Delsarte–Yudin bounds for 256 particles on the sphere S¹² with the Riesz repulsion 1/r^(3/2)

N = 256 classical particles lie on the unit sphere in ℝ¹³, and r is the chord between two. The energy E sums 1/r^(3/2) over all 32640 pairs, and E₀ is its minimum.

Bounds are rounded outwards (lower ones down, upper ones up). Gaps come from the printed bounds.

With t = x·y = 1 − r²/2, a pair has f(t) = 1/(2 − 2t)^(3/4). The zonal polynomials of S¹² are P₁ = t, P₂ = (13t² − 1)/12, P₃ = (5t³ − t)/4, P₄ = (85t⁴ − 30t² + 1)/56, P₅ = (323t⁵ − 170t³ + 15t)/168, P₆ = (2261t⁶ − 1615t⁴ + 255t² − 5)/896, … By the addition theorem, each structure factor S_k = 1 + (1/128) Σ_pairs P_k(t) is a sum of squares. For h = Σ c_k P_k,
E = 32768 c₀ − 128 h(1) + Σ_pairs (f − h) + 128 Σ_(k≥1) c_k S_k,
so E₀ ≥ 32768 c₀ − 128 h(1) if h ≤ f and c₁, c₂, … ≥ 0.

Where should h touch f? The uniform moments are ⟨t^j⟩ = 0, 1/13, 0, 1/65, 0, 1/221, … If S₁ to S_m vanished, a particle's 255 partners would have Σ t^j = 256⟨t^j⟩ − 1 = −1, 243/13, −1, 191/65, −1, 35/221, … up to j = m. Rule m, the Gauss or Radau quadrature for these sums, puts w partners at each root t of a polynomial. As f's derivatives are nonnegative, its Hermite interpolant there is an h ≤ f. Each has c_k ≥ 0, and proves E₀ ≥ 128 Σ w f. The last column is the rule's own 1 + Σ w P_(m+1)(t), which no real configuration can make negative. All entries are calculated from the unrounded t and w.
m | polynomial | t (w) | f(t) | lower bound | S_(m+1)
1 | 255t + 1 | −0.004 (255) | 0.5929 | 19350 | −20
2 | (t + 1)(1651t − 115) | −1 (17.54), 0.070 (237.46) | 0.3536, 0.6277 | 19872 | −21
3 | 1573t² + 78t − 115 | −0.296 (117.7), 0.247 (137.3) | 0.4894, 0.7354 | 20297.5 | −2.3
4 | (t + 1)(1725t² − 74t − 115) | −1 (1.78), −0.238 (135.59), 0.281 (117.63) | 0.3536, 0.5067, 0.7612 | 20335.6 | −1.3
5 | 380t³ + 195t² − 50t − 13 | −0.635 (11.89), −0.179 (138.88), 0.301 (104.23) | 0.4111, 0.5256, 0.7779 | 20347.39 | 1.8
At m = 6, the rule has a root outside (−1, 1). Rule 5 has S₇ = 1.8, S₈ = 0.50, S₉ = 0.68, S₁₀ = 1.2, S₁₁ = 1.1, and nothing negative up to k = 20, so by duality those degrees add nothing.

For an explicit h of degree 5, round the nodes to −0.6, −0.6, −0.2, −0.2, 0.3, 0.3 (doubled where h is tangent). Calculated unrounded and shown to 6 decimals, f's divided differences are
order 0: 0.417963, 0.417963, 0.518611, 0.518611, 0.77697, 0.77697
order 1: 0.19592, 0.25162, 0.324132, 0.516717, 0.832467
order 2: 0.139251, 0.181279, 0.385171, 0.6315
order 3: 0.10507, 0.226547, 0.492657
order 4: 0.134975, 0.295678
order 5: 0.178558
h = 0.417963 + 0.19592(t + 0.6) + 0.139251(t + 0.6)² + 0.10507(t + 0.6)²(t + 0.2) + 0.134975(t + 0.6)²(t + 0.2)² + 0.178558(t + 0.6)²(t + 0.2)²(t − 0.3)
= 0.594382 + 0.444264t + 0.39227t² + 0.392453t³ + 0.367101t⁴ + 0.178558t⁵
= 0.630205 + 0.533258 P₁ + 0.481694 P₂ + 0.389145 P₃ + 0.241855 P₄ + 0.092872 P₅.
Here f − h = (t + 0.6)²(t + 0.2)²(t − 0.3)² f⁽⁶⁾(ξ)/720 ≥ 0, h(1) = 2.36903 and E₀ ≥ 20347.3.

The best of 21 numerical descents has, numerically, 128 kinds of site, with t from −1 to 0.487. Its verified energy gives 20347.39 ≤ E₀ ≤ 20355.81. Random positions average 20629.2, so the correlation energy (the amount that the upper bound saves) is 273.4. Relative to the correlation energy, the gap is 368% at degree 1, 177% at 2, 21% at 3, 7.4% at 4 and 3.1% at 5.

Of the remaining gap of 8.42, Σ (f − h) supplies 93.3% (all shares are uncertified, and from unrounded values). Here the trial's pairs are assigned to the relaxed optimum's nearest shell in t:
r | partners, relaxed | partners, trial | share of gap
1.182 | 104 | 114.22 | 53.4%
1.535 | 139 | 134.27 | 18.5%
1.809 | 11.9 | 6.52 | 21.4%
The S_k supply 6.7%. Forbidding P_k at degree 5 adds the last column to the relative gap. A 0 means zero within the solvers' tolerance.
k | c_k | relaxed S_k | trial S_k | share of gap | loss
1 | 0.533 | 0 | 0 | 0% | 1900%
2 | 0.482 | 0 | 4.4×10⁻⁵ | under 0.1% | 364%
3 | 0.390 | 0 | 0 | 0% | 142%
4 | 0.244 | 0 | 0.018 | 6.7% | 18%
5 | 0.0924 | 0 | 0 | 0% | 4.3%

No slack term can exceed the gap, so a ground state has every r ≥ 0.2 (by interval bounds on the last f − h; the trial's least is 1.013) and S₁ ≤ 8.42/(128c₁) ≤ 0.13, or |Σx| ≤ 5.8.